A moment hierarchy for spins 1 on an icosidodecahedron

All 30 sites have spin s = 1. H = Σ J Sᵢ·Sⱼ over 60 bonds:
J = 1 on the path 1–2–…–30, 1–3, 1–16, 1–17, 2–8, 2–20, 3–5, 4–14, 4–15, 5–7, 6–12, 6–13, 7–9, 8–20, 9–11, 10–21, 10–22, 11–29, 12–29, 13–27, 14–27, 15–25, 16–25, 17–19, 18–23, 18–24, 19–21, 22–30, 23–30, 24–26, 26–28, 28–30
It has 2.1×10¹⁴ states and 120 site symmetries. Enclose its ground-state energy E₀.

Bounds are rounded outwards (lower ones down, upper ones up). Gaps and percentages come from the printed bounds.

Luttinger–Tisza. The matrix J has det(x − J) = (x + 2)¹⁰(x + 1)⁴(x − 1)⁴(x − 2)⁵(x − 4)(x² − 2x − 4)³. Its lowest eigenvalue is −2 (10-fold), so J + μ ⪰ 0 for μ = 2. Then H + ½Σ μSᵢ² is a sum of squares, and E₀ ≥ −½Σ μ s(s+1) = −½(30×2×2) ≥ −60.000. With s² instead, unentangled states have ⟨H⟩ ≥ −30.000.

Or split H into solvable pieces and their symmetry images, and add up the minima. S(A) sums the spins on the sites A:
  0.5 S(1,2,3)² ≥ 0 [20 images]
Subtract the squares' s(s+1) terms, 30×2 = 60. So E₀ ≥ −60.

Singlets on 1–16, 2–8, 3–5, 4–14, 6–12, 7–9, 10–22, 11–29, 13–27, 15–25, 17–19, 18–24, 20–21, 23–30, 26–28 give E₀ ≤ −15×2 = −30.

Matrix-product states of spin 0 keeping 10, 30, 100 and 300 multiplets (100 s) certify E₀ ≤ −38.830, −40.138, −40.999 and −41.781. From below, minimize ⟨H⟩ over moments that obey ⟨O†O⟩ ≥ 0 for O in a growing span of operators, and two commutator conditions that any ground state meets. Quadratics are Sᵢ·Sⱼ, Sᵢ×Sⱼ and the symmetric traceless tensors SᵢᵃSⱼᵇ (also with i = j). Gaps are relative to the best trial energy, −41.781:
  the identity and the 30 spins, which is Luttinger–Tisza with the best μ (8 moments, <0.1 s): E₀ ≥ −60.000, gap 44%
  + quadratics on the 60 bonds (94 moments, 0.2 s): E₀ ≥ −47.518, gap 14%
  + quadratics on 180 pairs within distance 2 (432 moments, 1 s): E₀ ≥ −47.163, gap 13%
  + quadratics on all 435 pairs (892 moments, 12 s): E₀ ≥ −46.783, gap 12%
  + ⟨[H, Sᵢ·Sⱼ×Sₖ]⟩ = 0 (892 moments, 11 s): E₀ ≥ −46.755, gap 12%
  + ⟨[O†, [H, O]]⟩ ≥ 0 (892 moments, 23 s): E₀ ≥ −45.662, gap 9.3%
  + Sᵢ(Sⱼ·Sₖ) and Sᵢ·Sⱼ×Sₖ on connected sites (2434 moments, 58 s): E₀ ≥ −44.376, gap 6.2%
So −1.4792 ≤ E₀/30 ≤ −1.3927. Entanglement gains at least −30 + 41.781 = 11.781, and the enclosure's width, 2.595, is 22% of that.

The quadratics gain 13.217 in reaching −46.783. That bound falls to −47.840 (8% of the gain lost) without Sᵢ·Sⱼ, falls to −55.274 (64% of the gain lost) without Sᵢ×Sⱼ and falls to −47.036 (2% of the gain lost) without the tensors.

Uncertified mean ⟨Sᵢ·Sⱼ⟩ in the last relaxation (trial state in brackets):
  distance 1: −0.740 (−0.696) on 60 pairs like 1–2
  distance 2: 0.133 (0.105) on 60 pairs like 1–4, 0.342 (0.294) on 60 pairs like 1–5
  distance 3: −0.100 (−0.107) on 60 pairs like 1–6, −0.233 (−0.171) on 60 pairs like 1–7
  distance 4: 0.104 (0.065) on 60 pairs like 1–10, −0.010 (0.024) on 60 pairs like 1–11
  distance 5: 0.015 (−0.055) on 15 pairs like 1–29
The pieces' gap of 44% arises as the trial state's unrounded correlations give 0.5 S(1,2,3)² ≈ 0.91 against 0.

With ⟨H⟩ at most the trial energy, quadratics and commutators certify that in any ground state ⟨Sᵢ·Sⱼ⟩, averaged over the 60 pairs like 1–4, is in [−0.089, 0.402], which leaves its sign open. Likewise S(S+1) ≤ 40.2, so the total spin is at most 5.